How much charge puts LiH³⁺'s 5gγ level at −2/9?

An electron in ℝ³ has H = −½Δ − λ(3/r_A + 1/r_B) in atomic units, with A and B fixed 1.5 apart. 5gγ is the lowest level with axial angular momentum 4. We enclose the coupling λ at which its energy is −2/9.

Bounds are rounded outwards (lower ones down, upper ones up), and the denominator ⟨P·WP⟩ is rounded down. Gaps come from the printed bounds.

Put ξ = (r_A+r_B)/1.5, η = (r_B−r_A)/1.5 and ψ = (x+iy)⁴e^(−0.5ξ)P(ξ,η), with AB along z. Times 2r_Ar_B, the equation becomes LP = λWP, with W = 6ξ + 3η ≥ 3 and
LP = −(ξ²−1)(P_ξξ − P_ξ) − 10ξ(P_ξ − 0.5P) − (1−η²)(P_ηη − 0.25P) + 10ηP_η.
L is symmetric for the weight [(ξ²−1)(1−η²)]⁴e^(−ξ), under which ξ and η are independent, with ⟨ξ⟩ = 2431/266, ⟨ξ²⟩ = 12288/133, ⟨η²⟩ = 1/11, ⟨η⁴⟩ = 3/143 and ⟨η⁶⟩ = 1/143.

λ is the lowest eigenvalue of this problem, and Temple's bound needs a floor ρ under the second. The values of 1/λ are the eigenvalues of the attraction relative to −½Δ + 2/9. For one charge Z they are (3/2)Z times 1/5 (once), 1/6, 1/7, …, from hydrogen's levels at m = 4. By Weyl's inequality, the sum's second is at most A's second plus B's first. So 1/λ₂ ≤ (9/2)(1/6) + (3/2)(1/5), and ρ = 20/21 will do. Adding the two top ones already gives λ ≥ 5/6.

L acts as
L(1) = 0.25 + 5ξ − 0.25η²,
L(η) = 10.25η + 5ξη − 0.25η³,
so P = 4 + η has LP = 1 + 20ξ + 10.25η + 5ξη − η² − 0.25η³ and WP = 24ξ + 12η + 6ξη + 3η².
Then ⟨P·LP⟩/⟨P·WP⟩ ≈ 739.8449/884.5201, the mean, is between 0.83643 and 0.83644, so λ ≤ 0.83644. The residual f = LP − 0.84WP is
1 − 0.16ξ + 0.17η − 0.04ξη − 3.52η² − 0.25η³.
Averaged over η, f² is about 0.6212 − 0.2184ξ + 0.02575ξ², and its exact coefficients give ⟨f²⟩ ≤ 1.01. The variance is at most ⟨f²/W⟩/⟨P·WP⟩, and W ≥ 3 puts that under 1.01/(3×884.5201) ≤ 0.000381. Temple's bound, mean − variance/(ρ − mean), is λ ≥ 0.83643 − 0.000381/(20/21 − 0.83644) ≥ 0.8331, still short of 5/6.

Goerisch's device recovers what W ≥ 3 wastes: for any polynomial w, ⟨f²/W⟩ ≤ 2⟨fw⟩ − ⟨Ww²⟩ + ⟨(f−Ww)²⟩/3. From 0.337 at w = 0, the best w of degrees (0,1) in ξ and η gives 0.0783 (λ ≥ 0.83566), (1,2) gives 0.0186 (λ ≥ 0.83624), (1,4) gives 0.0186 (λ ≥ 0.83624), (2,6) gives 0.0162 (λ ≥ 0.83627) and (4,8) gives 0.0155 (λ ≥ 0.83627).

At w = 0, dropping any term but the 4 from 4 + η leaves [0.805, 0.838] without η.

Lehmann's method maximizes Temple's bound over all P of given degrees in ξ and η, still with ρ = 20/21. The small w has the same degrees as P, and the large w, which the gap refers to, one more in ξ and two more in η. Each row raises whichever degree turns out to help more.
degrees | λ ≥ (small w) | λ ≥ (large w) | λ ≤ | gap/λ | time
(0,0) | 0.8068 | 0.8350 | 0.8375 | 0.30% | 2 ms
(0,1) | 0.835827 | 0.836365 | 0.836437 | 0.0086% | 3 ms
(0,2) | 0.836281 | 0.836395 | 0.836429 | 0.0041% | 5 ms
(1,2) | 0.8363970 | 0.8364160 | 0.8364230 | 0.00084% | 10 ms
(2,2) | 0.8364146 | 0.8364205 | 0.8364226 | 0.00025% | 30 ms
(3,2) | 0.83641835 | 0.83642168 | 0.83642244 | 9.1×10⁻⁵% | 40 ms
(4,2) | 0.83641933 | 0.83642204 | 0.83642243 | 4.7×10⁻⁵% | 60 ms
(4,3) | 0.83642191 | 0.83642219 | 0.83642240 | 2.5×10⁻⁵% | 0.1 s
(5,3) | 0.836422211 | 0.836422312 | 0.836422391 | 9.4×10⁻⁶% | 0.2 s

By scaling, charges 3 and 1 at the distance 1.5λ have the energy (−2/9)/λ². By the virial theorem, distance times energy falls as they part, so LiH³⁺ at 1.5 has 5gγ below (−2/9)/0.836423 ≤ −0.2656.